Closed-form bounds for a C₂₂H₁₆ non-Kekulé diradical with four hexagons in the Hubbard model

The molecule is C₂₂H₁₆, with the SMILES [CH2]c1cc([CH]c2ccccc2)cc2cc3ccccc3cc12. Its 22 carbons, numbered in that order, have one π orbital each, and the 25 bonds are 1–2–…–11, 12–13–…–22, 2–22, 4–12, 6–11, 13–22 and 15–20. The Hamiltonian is H = −t Σ hᵢⱼ + U Σ nᵢ↑nᵢ↓, where hᵢⱼ = Σσ (c†ᵢσ cⱼσ + h.c.) hops along a bond. Here t = 1 and U = 2.4, so energies are in units of t.

We bracket E₀, the lowest energy of this finite lattice model with 22 π electrons, from the bond graph and its spectrum. Working figures are rounded, while bounds come from interval arithmetic.

Bounds are rounded outwards (lower ones down, upper ones up), and working figures to the nearest. Gaps and percentages come from the printed bounds, and a percentage after “at least” is rounded down.

The graph is bipartite, with the 12 atoms 1, 3, 5, 7, 9, 11, 12, 14, 16, 18, 20 and 22 on one sublattice and 10 on the other, so by Lieb's theorem the ground state has spin 1. Its adjacency matrix A has two zero eigenvalues, and the others are ±x, where y = x² solves y¹⁰ − 25y⁹ + 265y⁸ − … + 434 = 0. So x = 2.4631, 2.1921, 2.0345, 1.6038, 1.5090, 1.2684, 1.1030, 1 (twice) and 0.5601. Dropping the repulsion gives E₀ ≥ −2Σx ≥ −29.469.

At half filling the repulsion equals 1.2Σ(nᵢ − 1)². Give each atom all of its repulsion and half of each hop. Its d neighbours act as one orbital with hopping √d/2, so that star's lowest energy is 0.6 − √(0.36 + d). With one of degree 1, 14 of degree 2 and seven of degree 3, E₀ ≥ −0.5662 − 14×0.9363 − 7×1.2331 = −22.3061.

Langer and Mattis's bound splits H − 13.2 by spin, into two copies of Tσ + 0.6Σsᵢ(nᵢσ − ½), where Tσ is one spin's hopping and sᵢ = 2nᵢ,−σ − 1 = ±1 is conserved. With s the diagonal matrix of those signs, each is at least −½tr√(A² + 0.36 − 0.6(As + sA)). Changing sign on one sublattice reverses only the last term, so by concavity it can be dropped:
E₀ ≥ 13.2 − tr√(A² + 0.36) ≈ 13.2 − 2(2.5351 + 2.2727 + 2.1211 + 1.7124 + 1.6239 + 1.4032 + 1.2556 + 2×1.1662 + 0.8208) − 2×0.6 = −20.1544, and the certified bound is E₀ ≥ −20.155.

For upper bounds, let the two spins fill the negative levels of −A with opposite staggered potentials ±Δ. At Δ = 0.5, with ω = √(x² + Δ²), each eigenvalue ±x contributes −x²/ω to the hopping energy and Δ/ω to the total staggered moment.

x | eigenvalues | ω | x²/ω | Δ/ω
2.4631 | 2 | 2.5133 | 2.4139 | 0.1989
2.1921 | 2 | 2.2484 | 2.1372 | 0.2224
2.0345 | 2 | 2.0950 | 1.9757 | 0.2387
1.6038 | 2 | 1.6799 | 1.5311 | 0.2976
1.5090 | 2 | 1.5897 | 1.4324 | 0.3145
1.2684 | 2 | 1.3634 | 1.1800 | 0.3667
1.1030 | 2 | 1.2110 | 1.0046 | 0.4129
1.0000 | 4 | 1.1180 | 0.8945 | 0.4472
0.5601 | 2 | 0.7508 | 0.4178 | 0.6660
0.0000 | 2 | 0.5000 | 0.0000 | 1.0000

The hopping energy is −27.7634, and the moment per atom is m = 0.41928. Each atom's double occupancy is (1 − mᵢ²)/4, and uneven moments only lower the total, so this spin-density wave's repulsion is at most 13.2(1 − m²) ≈ 10.8795, and E₀ ≤ −16.883. A self-consistent unrestricted determinant reaches −17.019, with |n↑ − n↓| = 0.75 (1), 0.60 (5), 0.53 (3, 12), 0.48 (14), 0.44 (21), 0.38 (16, 19), 0.37 (7, 11), 0.35 (2, 9), 0.34 (17, 18), 0.32 (4, 8, 10, 22), 0.29 (13), 0.27 (6, 20) and 0.26 (15) on the atoms in brackets.

A product of singlets puts the six-electron ground state on the hexagons {2, 3, 4, 12, 13, 22}, {6, 7, 8, 9, 10, 11} and {15, 16, 17, 18, 19, 20} (at most −4.9928 each), and leaves one electron on each of atoms 1, 5, 14 and 21. The other seven bonds average to zero, so E₀ ≤ −14.978.

With the unrestricted determinant, −20.155 ≤ E₀ ≤ −17.019, a gap of 18% of that state's binding energy from separate atoms. A matrix-product state of bond dimension 200 reaches −18.699, so at least 53% of that gap is on the upper side. Redoing the closed-form constructions at other U gives:

U | E₀ ≥ | ≤ spin-density wave | ≤ product of singlets | gap to the best of these
0.5 | −27.095 | −26.742 | −21.825 | 1.3%
1 | −24.967 | −24.037 | −19.803 | 3.9%
2 | −21.376 | −18.790 | −16.228 | 14%
4 | −16.228 | −11.473 | −11.006 | 41%
8 | −10.528 | −6.106 | −6.144 | 71%
16 | −5.925 | −3.106 | −3.180 | 86%